18 particles with the Coulomb repulsion 1/r in a periodic 2D cell

18 identical classical particles lie in a periodic cell of area 18, which is a 60° rhombus. They and their images interact by v(r) = 1/r, in a uniform neutralizing background. Enclose e₀, the least value of the energy per particle e.

Bounds, including those on the frustration, are rounded outwards (lower ones down, upper ones up) after allowing for numerical error, which can move even a round value. Gaps come from the printed bounds.

The edges are 4.559, 4.559, and the wave exp(2πik·x) with indices (n₁ n₂) has k² = q/15.588, where q = n₁² + n₂² − n₁n₂. Take Ewald's split v = s + w with s = erfc(√π r)/r, and let a hat denote the Fourier transform. Then e = b + ½ Σ s(r) + ½ Σ m ŵ(k). The first sum is over a particle's partners and images, averaged over particles, and the second over k ≠ 0, with m = |Σ exp(2πik·x)|²/324. The constant is b = [−ŝ(0) − w(0)]/2 = −2. Both sums are nonnegative, so e₀ ≥ −2.0001.

A Bravais lattice fits if its reciprocal basis has integer indices with determinant ±18. The best found are:
basis | q | first three r (partners) | ½ Σ s | ½ Σ m ŵ | e, at most
(1 4) (5 2) | 13, 19 | 0.913 (2), 1.104 (2), 1.34 (2) | 0.0300 | 0.0300 | −1.9400
(4 2) (1 5) | 12, 21 | 0.877 (2), 1.161 (2), 1.316 (2) | 0.0357 | 0.0357 | −1.9286
(3 0) (4 6) | 9, 28 | 0.76 (2), 1.34 (2), 1.41 (2) | 0.076 | 0.076 | −1.848
(3 0) (3 6) | 9, 27 | 0.76 (2), 1.316 (2), 1.52 (6) | 0.076 | 0.076 | −1.848
The best of 304 numerical descents is lower by 0.0099. A particle's nearest partners average 1.33 at 0.96–0.97, 0.33 at 1.00, 0.33 at 1.02, 1 at 1.04–1.05, 0.33 at 1.08 and 0.67 at 1.10, and its verified energy gives e₀ ≤ −1.9499.

Following Delsarte and Yudin, move a function g(x) = Σ g_k cos(2πk·x)/18 from the first sum to the second. Both stay nonnegative if g lies below s summed over images and g_k ≥ −ŵ(k), and the bound rises by [g₀ − g(0)]/2. Linear programs find g, and Taylor bounds on boxes prove the inequality. Gaps are relative to the 0.0501 between b and the upper bound. Unused waves have g_k = 0, so their ½ Σ m ŵ is dropped, which is listed for the best trial on the same scale. The relaxed (dual) optimum can give an unused wave an impossible m ≤ −0.002, and the first with k² < 5.5 is named.
q up to | waves | lower bound | gap | dropped | violated | seconds
4 | 18 | −1.9926 | 85% | 49% | m(3 2) = −0.25 | 0.08
9 | 36 | −1.9816 | 63% | 45% | m(4 2) = −0.067 | 0.1
16 | 60 | −1.9739 | 48% | 22% | m(5 5) = −0.17 | 0.2
31 | 120 | −1.9596 | 19% | under 0.1% | m(7 4) = −0.13 | 0.1
52 | 198 | −1.9591 | 18% | under 0.1% | m(9 8) = −0.016 | 0.2
76 | 282 | −1.9591 | 18% | under 0.1% | m(10 7) = −0.062 | 0.1
So −1.9591 ≤ e₀ ≤ −1.9499.

Some waves of the best certificate, with m averaged over those related by symmetry (uncertified; 0 means zero within the solvers' tolerance):
indices | number | q | k | ŵ | ŵ + g_k | m, relaxed | m, trial
(1 1) | 6 | 1 | 0.253 | 2.07 | 2.08 | 0 | 4×10⁻⁵
(2 1) | 6 | 3 | 0.439 | 0.619 | 0.601 | 0 | 0.0001
(2 2) | 6 | 4 | 0.507 | 0.403 | 0.380 | 0 | 0.00095
(3 2) | 12 | 7 | 0.670 | 0.139 | 0.107 | 0 | 0.0022
(3 3) | 6 | 9 | 0.760 | 0.0748 | 0.0466 | 0 | 0.0016
(4 2) | 6 | 12 | 0.877 | 0.0318 | 0.00665 | 0 | 0.036
(4 3) | 12 | 13 | 0.913 | 0.0242 | 0.0042 | 0 | 0.032
(4 4) | 6 | 16 | 1.013 | 0.0110 | 0 | 0.31 | 0.096
(5 3) | 12 | 19 | 1.104 | 0.00512 | 0 | 0.33 | 0.34
(5 4) | 12 | 21 | 1.161 | 0.00312 | 0 | 0.013 | 0.030
(5 5) | 6 | 25 | 1.266 | 0.00119 | 0.00018 | 0 | 0.028
(6 3) | 6 | 27 | 1.316 | 0.000738 | 0.0030 | 0 | 0.00071
Over all waves, and from unrounded values, the trial's ½ Σ (ŵ + g_k) m is 56% of the gap, with 15% from (3 2), and its pairs' s − g is the rest.

The infinite triangular crystal has e = −1.9605. This cell provably frustrates it, by between 0.0014 and 0.011 per particle.